Temple's bound with a proved gap for an 11-site piece of the triangular lattice in the Hubbard model

The sites, with one orbital each, lie on a triangular grid:

 1   2   3   4
   5       6   7   8
     9  10      11

The 15 nearest-neighbour bonds are 1–2–3–4, 6–7–8, 9–10, 1–5, 2–5, 3–6, 4–6, 4–7, 5–9, 6–10, 7–11 and 8–11. The Hamiltonian is H = −t Σ hᵢⱼ + U Σ nᵢ↑nᵢ↓, where hᵢⱼ = Σσ (c†ᵢσ cⱼσ + h.c.) hops along a bond. Here t = 1 and U = 3, so energies are in units of t.

With four electrons and total spin 0, this finite lattice model has 1,210 multiplets, with energies E₀ ≤ E₁ ≤ …. We bound E₀ from both sides, using only products of the Hamiltonian with vectors.

Bounds are rounded outwards: lower ones (including Temple's ρ) down, and upper ones (the mean energies) up. Differences and percentages come from the printed numbers.

Temple's inequality says that a state with mean energy m and variance σ² gives E₀ ≥ m − σ²/(ρ − m), provided that m < ρ ≤ E₁. It follows from ⟨(H − E₀)(H − ρ)⟩ ≥ 0. A Ritz value for E₁ is an upper bound, so it can't serve as ρ. But the repulsion is positive, so no level Eⱼ falls as U grows, and at U = 0 all are known. The one-electron levels are −3.0185, −2.2686, −1.5251, −1.1823, 0.2312, 0.3547, 1, 1.1917, 1.3759, 1.6479 and 2.1932. Listing their occupations from the lowest up, the free singlets begin:

level | occupations | energy
E₀ | 22 | −10.5742
E₁ | 211 | −9.8307
E₂ | 2101 | −9.4879
E₃ | 202 | −9.0872
E₄ | 121 | −9.0808
E₅ | 2011 | −8.7444

The free E₁ gives ρ = −9.831, but at U = 3 the best trial state has m = −9.6576873, which is above it. So start from E₃ ≥ −9.088 and raise U in steps, with the start and the steps planned from the numerical low spectrum up to the final U. Eⱼ ≥ x means that at most j levels lie below x, so finding i of them in a window under x leaves at most j − i below the window, there and at all larger U. Residuals verify each value to 10⁻⁴ (0.02 s in all, without the planning).

U | known | eigenvalues found below that | conclusion
1.25 | E₃ ≥ −9.088 | −9.1022 | E₂ ≥ −9.103
2.1 | E₂ ≥ −9.103 | −9.1216 | E₁ ≥ −9.122

So ρ = −9.122 is valid at U = 3, whereas such a chain from E₂ is estimated to end near −9.50. The trial states are Lanczos vectors grown from the free ground singlet, which has Σ⟨nᵢ↑nᵢ↓⟩ = 0.0441 + 0.0760 + 0.0241 + 0.0403 + 0.0876 + 0.0581 + 0.0831 + 2×0.0104 + 0.0070 + 0.0021 = 0.4432, and so m ≈ −10.5742 + 3×0.4432. The tridiagonal matrix begins with −9.24, −0.84, 0.48, 2.37, −0.69 on its diagonal and 1.73, 2.73, 6.76, 4.50 beside it. Lehmann's bound is Temple's for the vector of the same Krylov space that makes it highest. Widths are shares of the 0.413 that m gains in all.

Lanczos steps | m ≥ E₀ | σ² | ρ − m | Temple | width | Lehmann | width
0 | −9.2447 | 2.99 | 0.1227 | −33.7 | 5921% | −33.7 | 5921%
1 | −9.586 | 0.280 | 0.464 | −10.19 | 146% | −10.15 | 137%
2 | −9.617 | 0.147 | 0.495 | −9.92 | 73% | −9.81 | 47%
3 | −9.6376 | 0.0580 | 0.5156 | −9.76 | 30% | −9.705 | 16%
4 | −9.647 | 0.0302 | 0.525 | −9.705 | 14% | −9.676 | 7.0%
6 | −9.6548 | 0.00965 | 0.5328 | −9.673 | 4.4% | −9.6619 | 1.7%
8 | −9.6570 | 0.00225 | 0.5350 | −9.6613 | 1.0% | −9.6588 | 0.44%
10 | −9.657573 | 0.000514 | 0.535573 | −9.65854 | 0.23% | −9.65798 | 0.099%
12 | −9.657669 | 0.000079 | 0.535669 | −9.65782 | 0.037% | −9.657744 | 0.018%
15 | −9.6576873 | 0.0000096 | 0.5356873 | −9.657706 | 0.0045% | −9.657695 | 0.0019%

Taking E₀ ≈ −9.6576873, after two steps the upper bound is off by 0.041 and Temple's by 0.26. The inequality allows the admixed states to sit at ρ, 0.536 above E₀, while their typical excitation energy σ²/(m − E₀) is 0.147/0.041 ≈ 3.6. The numerical E₁ ≈ −8.912 in place of ρ would narrow Temple's last bracket by a factor of 1.39. Temple's last bound is −9.657706, and Lehmann's best gives −9.657695 ≤ E₀ ≤ −9.6576873. This singlet is nondegenerate, with the next at least 0.5356873 higher.